Raising a lower bound with dressed operators: 8 electrons in 6 orbitals of triplet carbonyl selenide

Triplet carbonyl selenide (COSe, SMILES O=C=[Se]). It lies in the xy plane. Bond lengths in Å: O–C 1.16; C–Se 1.96. We keep 8 electrons in 6 atom-centred combinations of ROHF/def2-SVP orbitals of the triplet, and freeze the other 40. They are 1 = sp(C→Se), 2 = sp(Se→C), 3 = p(O), 4 = p(C), 5 = pz(Se), 6 = p(Se).

Let a_p and b_p remove an up and a down electron from orbital p, and E_pq = a_p†a_q + b_p†b_q. Then H = Σ h_pq E_pq + ½ Σ (pq|rs) (E_pq E_rs − δ_qr E_ps) is defined by these rounded integrals, with h_pq = h_qp and (pq|rs) = (qp|rs) = (rs|pq). Any others are set to zero. That can drop small repulsion integrals. With that and the rounding, this H is only a model of the active space. Energies are in millihartree.
h11 = −3238, h22 = −2716, h33 = −2691, h44 = −2826, h55 = −2501, h66 = −2481, h12 = −329, h13 = 15, h14 = 108, h16 = −2, h23 = −14, h24 = 112, h26 = 13, h34 = −168, h36 = −6, h46 = −64
(11|11) = 741, (11|22) = 365, (11|33) = 329, (11|44) = 577, (11|55) = 295, (11|66) = 282, (22|22) = 491, (22|33) = 211, (22|44) = 286, (22|55) = 399, (22|66) = 405, (33|33) = 808, (33|44) = 373, (33|55) = 192, (33|66) = 188, (44|44) = 637, (44|55) = 241, (44|66) = 233, (55|55) = 415, (55|66) = 376, (66|66) = 435
(12|12) = 12, (13|13) = 4, (14|14) = 78, (15|15) = 6, (16|16) = 2, (24|24) = 8, (25|25) = 34, (26|26) = 33, (34|34) = 6, (45|45) = 2, (46|46) = 2, (56|56) = 24
(11|12) = 28, (11|13) = 23, (11|14) = −46, (11|16) = 5, (11|24) = 2, (11|34) = −10, (11|46) = 5, (22|12) = 14, (22|13) = 9, (22|14) = −38, (22|16) = 2, (22|24) = −22, (22|34) = −2, (22|46) = 8, (33|12) = 6, (33|13) = 2, (33|14) = −26, (33|16) = −6, (33|23) = −11, (33|24) = 13, (33|26) = −11, (33|34) = 4, (33|36) = −2, (44|12) = 15, (44|13) = 3, (44|14) = 3, (44|16) = −2, (44|23) = 2, (44|24) = 24, (44|26) = −5, (44|46) = −5, (55|12) = 2, (55|13) = 6, (55|14) = −22, (55|24) = −14, (55|46) = 4, (66|13) = 5, (66|14) = −21, (66|24) = −14, (66|46) = 4
(12|13) = 2, (12|14) = −6, (12|24) = −4, (12|46) = 2, (13|14) = −9, (13|24) = −2, (14|16) = 3, (14|24) = 8, (14|26) = 9, (14|34) = −4, (14|46) = −6, (15|25) = 3, (24|26) = 4, (24|46) = −3, (26|34) = −2, (26|36) = −2

E₀ is the lowest energy of this finite-basis H for 8 electrons with total spin 1. ⟨H⟩ is linear in the moments γ_pq = ⟨E_pq⟩ and Γ(pq|rs) = ⟨E_pq E_rs⟩ − δ_qr γ_ps, the spin-free one- and two-electron reduced density matrices (RDMs). As H is real, we can take the state to be real, with γ_pq = γ_qp and Γ(pq|rs) = Γ(rs|pq) = Γ(qp|sr). Minimizing ⟨H⟩ over all values of the moments that meet a chosen set of necessary conditions is a semidefinite program, and gives a lower bound (the variational 2-RDM method, or bootstrap).

Our operators are the excitations E_pq, the triplet excitations M_pq = √6 b_p†a_q, the singlet pairs S_pq = b_q a_p + b_p a_q, the triplet pairs T_pq = √6 a_q a_p, the hole pairs S† and T†, and c_p = √2 a_p and c†. The square roots only clear fractions. Averaging a state over all directions of its spin leaves γ and Γ unchanged, so we always do so, for trial states too. Then γ and Γ determine the averages of our operators' products, through ⟨a_p†a_q⟩ = γ_pq/2, ⟨a_p†b_r†b_s a_q⟩ = [2Γ(pq|rs) + Γ(ps|rq)]/6 and ⟨a_p†a_r†a_s a_q⟩ = [Γ(pq|rs) − Γ(ps|rq)]/6, and the same with a and b exchanged.

The N-representability conditions that we impose are:
- Sum rules, two for the number of electrons and one for the total spin: Σ γ_pp = 8, Σ_r Γ(pq|rr) = 7γ_pq and Σ Γ(pq|qp) = −20.
- The square O†O has ⟨O†O⟩ ≥ 0 for every real combination O of the operators in a chosen basis, so that their moment matrix ⟨A†B⟩ is positive semidefinite. It has a block for each type of operator, and the constant 1 counts as type E. Complete blocks give the P (S, T), Q (S†, T†) and G (E, M) conditions.

For a cubic operator O, the three-body terms cancel in the anticommutator {O†, O} = O†O + OO†, which we take as its square. So ⟨{O†, O}⟩ ≥ 0 is one more condition on the same moments (Erdahl). Cubic operators in the basis get blocks of their own, with entries ⟨{A†, B}⟩. The blocks Ec and Ma hold the products E_pq c_r (spin 1/2) and M_pq a_r (spin 3/2), and if complete they give the T2 condition. Sc and Ta hold S_pq c_r (spin 1/2) and T_pq a_r (spin 3/2), and give T1. Not all are independent, as S_pq c_r + S_qr c_p + S_rp c_q = 0.

This H is small enough to diagonalize, so we do that first. To make a trial state, we take the main kets of the exact lowest state, and optimize and round their amplitudes. This trial state, which we don't normalize, gives an upper bound. In its kets, pq creates the singlet pair a_p†b_q† + a_q†b_p†, pp creates a_p†b_p†, and a lone p creates a_p†.
ψ = 200|11 33 55 2 6⟩ − 199|11 33 55 4 6⟩ − 190|12 33 55 4 6⟩ + 130|12 44 55 3 6⟩ + 129|11 34 55 2 6⟩ − 123|22 33 55 4 6⟩ + 120|11 44 55 3 6⟩ − 117|22 33 55 1 6⟩ + 90|22 44 55 3 6⟩ − 86|22 34 55 1 6⟩ + 47|11 44 55 2 6⟩ − 36|11 55 66 3 4⟩ − 33|22 44 55 1 6⟩ − 26|12 55 66 3 4⟩ + 21|11 33 55 2 4⟩ − 20|11 55 66 2 3⟩ − 17|22 33 55 1 4⟩ − 16|33 44 55 2 6⟩ − 14|22 55 66 3 4⟩ − 14|33 55 66 1 4⟩ − 13|11 44 55 2 3⟩ + 12|22 44 55 1 3⟩ + 9|22 55 66 1 3⟩ + 9|26 33 55 1 4⟩ + 8|11 22 33 4 6⟩ − 8|11 24 55 3 6⟩ − 8|33 55 66 2 4⟩ − 7|11 55 66 2 4⟩ − 6|26 44 55 1 3⟩ + 6|44 55 66 1 3⟩ − 5|11 22 44 3 6⟩ + 5|14 33 55 2 6⟩ − 5|33 44 55 1 6⟩ + 5|33 55 66 1 2⟩ + 4|22 55 66 1 4⟩ + 4|44 55 66 2 3⟩ − 3|11 26 55 3 4⟩ + 3|13 55 66 2 4⟩ + 3|14 22 55 3 6⟩ + 3|23 44 55 1 6⟩
Its energy is U ≈ −13509.552, and its correlation energy, counted from the determinant of its most occupied natural orbitals, is 21. The orbitals hold 1.38, 1.00, 1.61, 1.01, 2.00 and 1.01 electrons, each rounded separately. By the gap we mean U minus the lower bound, and by a gain or loss a rise or fall of the lower bound. We also use E₀ to judge our progress and decide when to stop.

We start with every linear and quadratic operator in the basis. The bound is then −13514.95.

The solver's cost grows with the size of the moment matrix, so here we add dressed operators: fixed combinations of up to 5 terms, each of which takes only one row. To find candidates, we take the matrix that each cubic block would have if it were complete, as 1 − θ times its value at the minimizer plus θ times its value in ψ. We search it for small submatrices with a negative eigenvalue, and round the lowest eigenvectors of the most promising. There are three ways to use each: imposing only its own square, adding it to the basis as one operator, so that it can mix with the others in its block, and adding each of its terms separately. Each way includes the one before. At each step we try each candidate as one operator, and keep the one that gains most. Afterwards we compare the three ways for the winner and a random sample of the others. Choices are made before rounding, and ties or very near ties are broken arbitrarily. Gains, losses and computed bounds follow from the rounded gaps, so a very small gain or loss shows as zero. Moments, matrix entries, weights and other diagnostics are each rounded from unrounded values, so they can disagree in the last digits, or show as zero when small. Numbers are computed in floating point unless they are called proved. Proved bounds are rounded outwards, and the windows between them come from the printed numbers, as do percentages. By the minimizer we mean the optimal moments, taken near their analytic centre if they aren't unique.

The dual solution is a certificate: it writes ⟨H⟩ as the bound plus nonnegative terms, such as weighted squares. A term's slack is its value in ψ, so the slacks add up to the gap and show where the bound, or ψ, falls short. In a tight certificate, an operator's square can therefore have a large weight only if the operator nearly annihilates ψ. A certificate's split into squares isn't unique, so squares that we quote in different places can come from different splits.

Step 1. The gap is 5.40. We try 7 candidates, and show 5.
Terms with most slack, taking at most one from each block: the square of E44 + 0.76 E11 + 0.71 E33 − 2.71 + … with weight 134 has 0.9; the square of T12† − 0.53 T34† − 0.35 T13† + 0.23 T24† + … with weight 52 has 0.6.
The minimizer has Γ(33|33) = 1.205 (1.234 in ψ) and γ44 = 1.018 (1.013 in ψ). For A = S44c3, B = S33c4, C = S44c1 and D = S34c2,
⟨{A†, A}⟩ = 8 − 4γ33 − 8γ44 + 4Γ(33|44) + 4Γ(44|44) = 0.7669
⟨{A†, B}⟩ = 4γ34 − 4Γ(33|34) − 4Γ(34|44) = −1.1355, ⟨{B†, B}⟩ = 8 − 8γ33 − 4γ44 + 4Γ(33|33) + 4Γ(33|44) = 1.6867
⟨{A†, C}⟩ = −4γ13 + 4Γ(13|44) = −0.073, ⟨{B†, C}⟩ = −4Γ(13|43) = 0.169, ⟨{C†, C}⟩ = 8 − 4γ11 − 8γ44 + 4Γ(11|44) + 4Γ(44|44) = 1.06
⟨{A†, D}⟩ = 2γ24 + 2Γ(23|34) − 2Γ(24|44) = 0.394, ⟨{B†, D}⟩ = 2γ23 − 2Γ(23|33) + 2Γ(24|43) = −0.596, ⟨{C†, D}⟩ = 2Γ(12|43) = 0.78, ⟨{D†, D}⟩ = 4 − 2γ22 − 2γ33 − 2γ44 + Γ(22|33) + Γ(22|44) + 2Γ(33|44) + 2Γ(34|43) = 1.24
So O = A + 0.72B − 0.12C + 0.1D has ⟨{O†, O}⟩ = −0.0036, against 0.022 in ψ.
θ | O | ⟨{O†, O}⟩ | in ψ | gain from its square | as one operator | as separate terms
0 | E62c1 − 0.8 E61c2 − 0.6 E62c4 + 0.4 E61c3 − 0.3 E61c4 | −0.018 | 0.041 | 0.02 | 0.02 | 0.03
0 | S26c1 − 0.8 S16c2 − 0.6 S26c4 + 0.4 S16c3 − 0.3 S16c4 | −0.038 | 0.018 | 0.06 | 0.06 | 0.06
0 | S34c1 − 0.6 S44c2 − 0.5 S33c1 − 0.5 S44c1 + 0.3 S34c2 | −0.013 | 0.038 | 0.06 | 0.06 | 0.08
0 | S44c3 + 0.72 S33c4 − 0.12 S44c1 + 0.1 S34c2 | −0.0036 | 0.022 | 0.01 | 0.01 | 0.01
0 | T12a3 − T23a4 + 0.2 T12a6 + 0.2 T24a6 | −0.0083 | 0.022 | 0.02 | 0.02 | 0.03
We keep S34c1 − 0.6 S44c2 − 0.5 S33c1 − 0.5 S44c1 + 0.3 S34c2.

Step 2. The gap is 5.34. We try 4 candidates.
The off-diagonal moments that lower the minimizer's energy most, relative to ψ, are γ46 = 0.099 (0.087 in ψ; coefficient −128 in ⟨H⟩), Γ(11|14) = 0.207 (0.199 in ψ; coefficient −92 in ⟨H⟩), Γ(14|14) = −0.032 (−0.022 in ψ; coefficient 78 in ⟨H⟩) and Γ(25|25) = −0.034 (−0.015 in ψ; coefficient 34 in ⟨H⟩).
The minimizer has Γ(12|24) = −0.482 (−0.470 in ψ; coefficient −8 in ⟨H⟩) and Γ(22|33) = 1.550 (1.561 in ψ). For A = T12a3, B = T23a4, C = T12a6 and D = T24a6,
⟨{A†, A}⟩ = 6 − 3γ11 − 3γ22 − 3γ33 + Γ(11|22) + Γ(11|33) − Γ(12|21) − Γ(13|31) + Γ(22|33) − Γ(23|32) = 0.8412
⟨{A†, B}⟩ = −3γ14 − Γ(12|24) − Γ(13|34) + Γ(14|22) + Γ(14|33) = 0.8194, ⟨{B†, B}⟩ = 6 − 3γ22 − 3γ33 − 3γ44 + Γ(22|33) + Γ(22|44) − Γ(23|32) − Γ(24|42) + Γ(33|44) − Γ(34|43) = 0.8336
⟨{A†, C}⟩ = −3γ36 + Γ(11|36) − Γ(13|61) + Γ(22|36) − Γ(23|62) = −0.021, ⟨{B†, C}⟩ = −Γ(13|64) + Γ(14|63) = 0.011, ⟨{C†, C}⟩ = 6 − 3γ11 − 3γ22 − 3γ66 + Γ(11|22) + Γ(11|66) − Γ(12|21) − Γ(16|61) + Γ(22|66) − Γ(26|62) = 0.76
⟨{A†, D}⟩ = −Γ(14|36) + Γ(16|34) = −0.048, ⟨{B†, D}⟩ = 3γ36 − Γ(22|36) + Γ(23|62) + Γ(34|46) − Γ(36|44) = 0.169, ⟨{C†, D}⟩ = 3γ14 + Γ(12|24) − Γ(14|22) − Γ(14|66) + Γ(16|64) = −0.582, ⟨{D†, D}⟩ = 6 − 3γ22 − 3γ44 − 3γ66 + Γ(22|44) + Γ(22|66) − Γ(24|42) − Γ(26|62) + Γ(44|66) − Γ(46|64) = 1.78
So O = A − B + 0.2C + 0.2D has ⟨{O†, O}⟩ = −0.0086, against 0.022 in ψ.
θ | O | ⟨{O†, O}⟩ | in ψ | gain from its square | as one operator | as separate terms
0 | E62c1 − 0.8 E61c2 − 0.6 E62c4 + 0.4 E61c3 − 0.3 E61c4 | −0.015 | 0.041 | 0.02 | 0.02 | 0.02
0 | S26c1 − 0.8 S16c2 − 0.6 S26c4 + 0.4 S16c3 − 0.3 S16c4 | −0.033 | 0.018 | 0.04 | 0.04 | 0.05
0 | T12a3 − T23a4 + 0.2 T12a6 + 0.2 T24a6 | −0.0086 | 0.022 | 0.02 | 0.02 | 0.03
0 | T12a3 − T23a4 + 0.1 T13a6 + 0.1 T24a6 − 0.08 T14a6 | −0.0056 | 0.025 | 0.01 | 0.01 | 0.02
We keep S26c1 − 0.8 S16c2 − 0.6 S26c4 + 0.4 S16c3 − 0.3 S16c4.

Step 3. The gap is 5.30. We try 6 candidates, and show 4.
Slack in each block or other part of the certificate, leaving out any that rounds to zero: E 2.0, M 0.9, S 0.1, S† 1.3, T† 0.7, Sc 0.3.
The minimizer has γ55 = 1.979 (1.999 in ψ). For A = E51c2 and B = E52c1,
⟨{A†, A}⟩ = 2γ55 + Γ(11|22) + 2Γ(15|51) − Γ(22|55) = 0.3662
⟨{A†, B}⟩ = −γ55 + Γ(12|21) − Γ(15|51) − Γ(25|52) = 0.3672, ⟨{B†, B}⟩ = 2γ55 + Γ(11|22) − Γ(11|55) + 2Γ(25|52) = 0.3626
So O = A − B has ⟨{O†, O}⟩ = −0.0056, against 0.020 in ψ.
θ | O | ⟨{O†, O}⟩ | in ψ | gain from its square | as one operator | as separate terms
0 | E51c2 − E52c1 | −0.0056 | 0.020 | 0.01 | 0.01 | 0.01
0 | S22c1 + 0.62 S11c2 + 0.4 S66c2 − 0.13 S46c2 + 0.05 S55c2 | −0.00057 | 0.012 | 0.00 | 0.06 | 0.08
0 | S44c3 + 0.7 S33c4 + 0.17 S14c3 + 0.08 S22c3 + 0.07 S33c1 | −0.0062 | 0.020 | 0.01 | 0.03 | 0.06
0 | T12a3 − T23a4 − 0.1 T14a6 + 0.1 T24a6 + 0.08 T13a6 | −0.0050 | 0.025 | 0.01 | 0.01 | 0.02
We keep S22c1 + 0.62 S11c2 + 0.4 S66c2 − 0.13 S46c2 + 0.05 S55c2. To see why S22c1 and S11c2 go together, note that S22c1|22 33 55 1 6⟩ = S11c2|11 33 55 2 6⟩. These kets have amplitudes −117 and 200 in ψ, so they cancel in S22c1 + 0.58 S11c2. Its square averages to 0.016 in ψ, against 0.42 for S22c1 alone.

Step 4. The gap is 5.24. We try 7 candidates, and show 5.
The minimizer has Γ(33|33) = 1.209 (1.234 in ψ) and γ44 = 1.017 (1.013 in ψ). For A = S44c3, B = S33c4, C = S14c3 and D = S33c2,
⟨{A†, A}⟩ = 8 − 4γ33 − 8γ44 + 4Γ(33|44) + 4Γ(44|44) = 0.7690
⟨{A†, B}⟩ = 4γ34 − 4Γ(33|34) − 4Γ(34|44) = −1.1325, ⟨{B†, B}⟩ = 8 − 8γ33 − 4γ44 + 4Γ(33|33) + 4Γ(33|44) = 1.6964
⟨{A†, C}⟩ = −4γ14 + 2Γ(14|33) + 4Γ(14|44) = 0.1164, ⟨{B†, C}⟩ = 2γ13 − 2Γ(13|33) − 2Γ(13|44) − 2Γ(14|43) = −0.2923, ⟨{C†, C}⟩ = 4 − 2γ11 − 2γ33 − 2γ44 + Γ(11|33) + 2Γ(11|44) + 2Γ(14|41) + Γ(33|44) = 0.957
⟨{A†, D}⟩ = −4Γ(24|34) = 0.516, ⟨{B†, D}⟩ = −4γ24 + 4Γ(24|33) = −0.870, ⟨{C†, D}⟩ = −2Γ(12|43) − 2Γ(13|42) = −0.392, ⟨{D†, D}⟩ = 8 − 4γ22 − 8γ33 + 4Γ(22|33) + 4Γ(33|33) = 2.30
So O = A + 0.73B + 0.13C + 0.07D has ⟨{O†, O}⟩ = −0.0020, against 0.017 in ψ.
θ | O | ⟨{O†, O}⟩ | in ψ | gain from its square | as one operator | as separate terms
0 | S44c3 + 0.74 S33c4 + 0.2 S14c3 + 0.1 S22c3 + 0.1 S33c2 | −0.0056 | 0.019 | 0.01 | 0.02 | 0.05
0 | S44c3 + 0.63 S33c4 − 0.17 S13c4 − 0.1 S44c2 + 0.07 S22c3 | −0.0037 | 0.017 | 0.00 | 0.02 | 0.04
0 | S44c3 + 0.73 S33c4 + 0.13 S14c3 + 0.07 S33c2 | −0.0020 | 0.017 | 0.00 | 0.03 | 0.05
0 | T12a3 − T23a4 + 0.2 T12a6 + 0.2 T24a6 | −0.0077 | 0.022 | 0.02 | 0.02 | 0.03
0 | T12a3 − T23a4 + 0.2 T13a6 + 0.2 T34a6 − 0.1 T23a6 | −0.0091 | 0.019 | 0.03 | 0.03 | 0.04
We keep T12a3 − T23a4 + 0.2 T13a6 + 0.2 T34a6 − 0.1 T23a6. Note that T23a4|12 33 55 4 6⟩ = −T12a3|11 33 55 2 6⟩ and T23a4|14 33 55 2 6⟩ = T12a3|11 33 55 2 6⟩. In ψ, |12 33 55 4 6⟩, |14 33 55 2 6⟩ and |11 33 55 2 6⟩ have amplitudes −190, 5 and 200, so they cancel in T23a4 − 0.97 T12a3. Its square averages to 0.044 in ψ, against 0.82 for T23a4 alone.

Step 5. The gap is 5.21. We try 5 candidates.
The minimizer has Γ(33|33) = 1.211 (1.234 in ψ) and Γ(33|34) = 0.540 (0.535 in ψ; coefficient 8 in ⟨H⟩). For A = S44c3, B = S33c4, C = S14c3 and D = S33c2,
⟨{A†, A}⟩ = 8 − 4γ33 − 8γ44 + 4Γ(33|44) + 4Γ(44|44) = 0.7631
⟨{A†, B}⟩ = 4γ34 − 4Γ(33|34) − 4Γ(34|44) = −1.1284, ⟨{B†, B}⟩ = 8 − 8γ33 − 4γ44 + 4Γ(33|33) + 4Γ(33|44) = 1.6983
⟨{A†, C}⟩ = −4γ14 + 2Γ(14|33) + 4Γ(14|44) = 0.1141, ⟨{B†, C}⟩ = 2γ13 − 2Γ(13|33) − 2Γ(13|44) − 2Γ(14|43) = −0.2927, ⟨{C†, C}⟩ = 4 − 2γ11 − 2γ33 − 2γ44 + Γ(11|33) + 2Γ(11|44) + 2Γ(14|41) + Γ(33|44) = 0.957
⟨{A†, D}⟩ = −4Γ(24|34) = 0.515, ⟨{B†, D}⟩ = −4γ24 + 4Γ(24|33) = −0.871, ⟨{C†, D}⟩ = −2Γ(12|43) − 2Γ(13|42) = −0.391, ⟨{D†, D}⟩ = 8 − 4γ22 − 8γ33 + 4Γ(22|33) + 4Γ(33|33) = 2.30
So O = A + 0.72B + 0.13C + 0.07D has ⟨{O†, O}⟩ = −0.0019, against 0.016 in ψ.
θ | O | ⟨{O†, O}⟩ | in ψ | gain from its square | as one operator | as separate terms
0 | E62c1 − 0.8 E61c2 − 0.6 E62c4 + 0.42 E61c3 − 0.29 E61c4 | −0.0014 | 0.040 | 0.00 | 0.00 | 0.01
0 | S44c3 + 0.73 S33c4 + 0.14 S14c3 + 0.08 S33c2 + 0.03 S12c3 | −0.0041 | 0.016 | 0.01 | 0.04 | 0.05
0 | S44c3 + 0.72 S33c4 + 0.13 S14c3 + 0.07 S33c2 | −0.0019 | 0.016 | 0.01 | 0.03 | 0.04
0 | T23a4 − 0.98 T12a3 − 0.18 T24a6 − 0.17 T12a6 − 0.01 T23a6 | −0.0013 | 0.018 | 0.01 | 0.02 | 0.02
0 | T23a4 − 0.98 T12a3 − 0.18 T12a6 − 0.18 T24a6 | −0.0011 | 0.019 | 0.01 | 0.02 | 0.02
We keep S44c3 + 0.73 S33c4 + 0.14 S14c3 + 0.08 S33c2 + 0.03 S12c3. Note that S44c3|12 44 55 3 6⟩ = S33c4|12 33 55 4 6⟩. These kets have amplitudes 130 and −190 in ψ, so they cancel in S44c3 + 0.68 S33c4. Its square averages to 0.026 in ψ, against 0.76 for S44c3 alone.

With 5 dressed operators, the bound is −13514.72 and the gap is 5.17. We stop here, because our limited search finds no candidate that gains much, though a wider one might. The operators' squares alone would leave a gap of 5.26, and their separate terms (25 operators) would leave 5.11.
For comparison, a greedy search with up to 5 plain operators, which also adds many operators at once and prunes them, ends up keeping none. It takes one step, to a gap of 5.32 with 5 operators added, but we undo it because it gains less per operator than this search's threshold for a last step, about 1.5% of the gap. For the dressed operators the threshold was 0.5%, so the comparison isn't on equal terms.

Completing every cubic block would leave a gap of 0.466.

The sum-of-squares certificate for the conditions that we chose, rounded to rational numbers and verified in exact arithmetic, proves E₀ ≥ −13514.73. These are some of its main squares:
weight | operator | slack
172 | E11 + 0.92 E44 + 0.44 E21 − 2.63 + … | 0.6
57 | E14 + 0.84 E33 − 0.59 E34 − 1.36 + … | 0.6
36 | S12† + 0.72 S22† + 0.53 S24† − 0.3 S13† + … | 0.1
22 | M12 + 0.79 M22 − 0.68 M21 + 0.61 M24 + … | 0.3
19 | M33 + 0.76 M43 + 0.44 M14 − 0.41 M22 + … | 0.4
8.3 | M32 + 0.98 M34 − 0.89 M31 + 0.73 M42 + … | 0.1
The operator S12† + 0.8 S22† puts an electron into the bonding combination of sp(C→Se) and sp(Se→C), φ1 + 0.8φ2 (where φ_p is orbital p), which already holds 1.98 electrons. So its square averages to only 0.025 in ψ, against 0.71 for S12† alone.

With the trial state, we have proved −13514.73 ≤ E₀ ≤ −13509.55, a window of 5.18, or 25% of ψ's correlation energy. Our earlier diagonalization gave E₀ ≈ −13509.63, so the lower bound is off by 5.10 and the upper by 0.08.